Nucleation of superconductivity in a film in a stepped magnetic field

The linearized Ginzburg–Landau operator H = −∂²/∂x² + (−i∂/∂y − A(x))² + V(x) acts in the continuum strip, with ∂ψ/∂x = 0 at x = 0 and ψ = 0 at x = 4. The field B = A′ is 0 for 0 < x < 1, 0.5 for 1 < x < 3 and 2 for 3 < x < 4, and A(0) = 0. V is −0.5 for 1 < x < 3 and −0.5 for 3 < x < 4, and otherwise 0. Enclose E, the bottom of the spectrum.

Bounds are rounded outwards (lower ones down, upper ones up), and the least values of G and the parabolas' minima are rounded down. Gaps come from the printed numbers.

Here A = 0, ½x − 0.5 and 2x − 5 in turn. For ψ = e^(iky)f(x), the potential for f is (A − k)² + V, with lowest level E(k).

From above, take f = 16 − x² on 0 < x < 4.
x | ∫f² | ∫f′² | ∫Af² | ∫A²f²
0 to 1 | 3683/15 | 4/3 | 0 | 0
1 to 3 | 4246/15 | 104/3 | 1667/15 | 6682/105
3 to 4 | 263/15 | 148/3 | 80/3 | 4547/105
The best k is ⟨A⟩ ≈ 0.2523, with energy 0.1563 + 0.1958 − 0.0637 − 0.2752 (the last from V), so E ≤ 0.014.

At k = 0.2, for any continuous F, expanding ∫(f′ + Ff)² ≥ 0 bounds E(k) by the least of G = F′ − F² + (A − 0.2)² + V.
x | F | G | least
0 to 0.25 | −0.08x | −0.04 − 0.0064x² | −0.041
0.25 to 0.5 | −0.08x | −0.04 − 0.0064x² | −0.042
0.5 to 0.75 | −0.08x | −0.04 − 0.0064x² | −0.044
0.75 to 1 | −0.08x | −0.04 − 0.0064x² | −0.047
1 to 1.25 | −0.52 + 0.44x | 0.1596 − 0.2424x + 0.0564x² | −0.056
1.25 to 1.5 | −0.52 + 0.44x | 0.1596 − 0.2424x + 0.0564x² | −0.078
1.5 to 1.75 | −0.58 + 0.48x | 0.1336 − 0.1432x + 0.0196x² | −0.057
1.75 to 2 | −0.58 + 0.48x | 0.1336 − 0.1432x + 0.0196x² | −0.075
2 to 2.25 | −0.66 + 0.52x | 0.0744 − 0.0136x − 0.0204x² | −0.060
2.25 to 2.5 | −0.75 + 0.56x | −0.0125 + 0.14x − 0.0636x² | −0.060
2.5 to 2.75 | −0.95 + 0.64x | −0.2725 + 0.516x − 0.1596x² | −0.061
2.75 to 3 | −1.5 + 0.84x | −1.42 + 1.82x − 0.4556x² | −0.061
3 to 3.25 | −1.5 + 0.84x | 25.13 − 18.28x + 3.2944x² | −0.061
3.25 to 3.5 | 0.32 + 0.28x | 26.7176 − 20.9792x + 3.9216x² | −0.043
3.5 to 3.75 | 5.22 − 1.12x | −1.8284 − 9.1072x + 2.7456x² | −0.070
3.75 to 4 | 15.27 − 3.8x | −210.4329 + 95.252x − 10.44x² | −0.051
The boundary term has the right sign, as F(0) = 0 ≥ 0, so E(0.2) ≥ −0.078, against an uncertified estimate of −0.020.

A ranges from 0 to 3, and beyond those k the potential only rises. In between, E(k) − k² is a minimum of functions linear in k, so it's concave and lies above its chords. Fine step potentials bound E(k) at each node:
k | E(k) ≥ | parabola below E back to the last node (rounded) | its minimum
0 | 0.024 | – | –
0.3 | −0.019 | k² − 0.4433k + 0.0240 | −0.026 at 0.22
0.7 | 0.128 | k² − 0.6325k + 0.0808 | −0.020 at 0.32
3 | 4.667 | k² − 1.7265k + 0.8466 | 0.101 at 0.86
The weakest stretch, 0 to 0.3, gives E ≥ −0.026.

Finite elements at k = 0.24 give E ≤ −0.020838. Adding nodes where the bound is weakest, with each E(k) bounded to five places:
nodes | weakest k | lower | gap/max abs(B) | seconds
2 | 0.73 | −0.51 | 0.24 | 0.09
4 | 0.22 | −0.0245 | 0.0018 | 0.1
7 | 0.24 | −0.020864 | 1.3e-5 | 0.2
With 7 nodes, the parabolas stay above the unrounded upper bound outside [0.22, 0.25], so any minimizing k lies there.

At k = 0.24, ⟨x⟩ ≈ 1.27, ⟨(A − k)²⟩ ≈ 0.0960 and E″ ≈ 1.5, and the regions hold 0.4081, 0.5753 and 0.0166 of the state (uncertified). The commutator bound H ≥ B + V ≥ 0 is false here, as it omits a boundary term.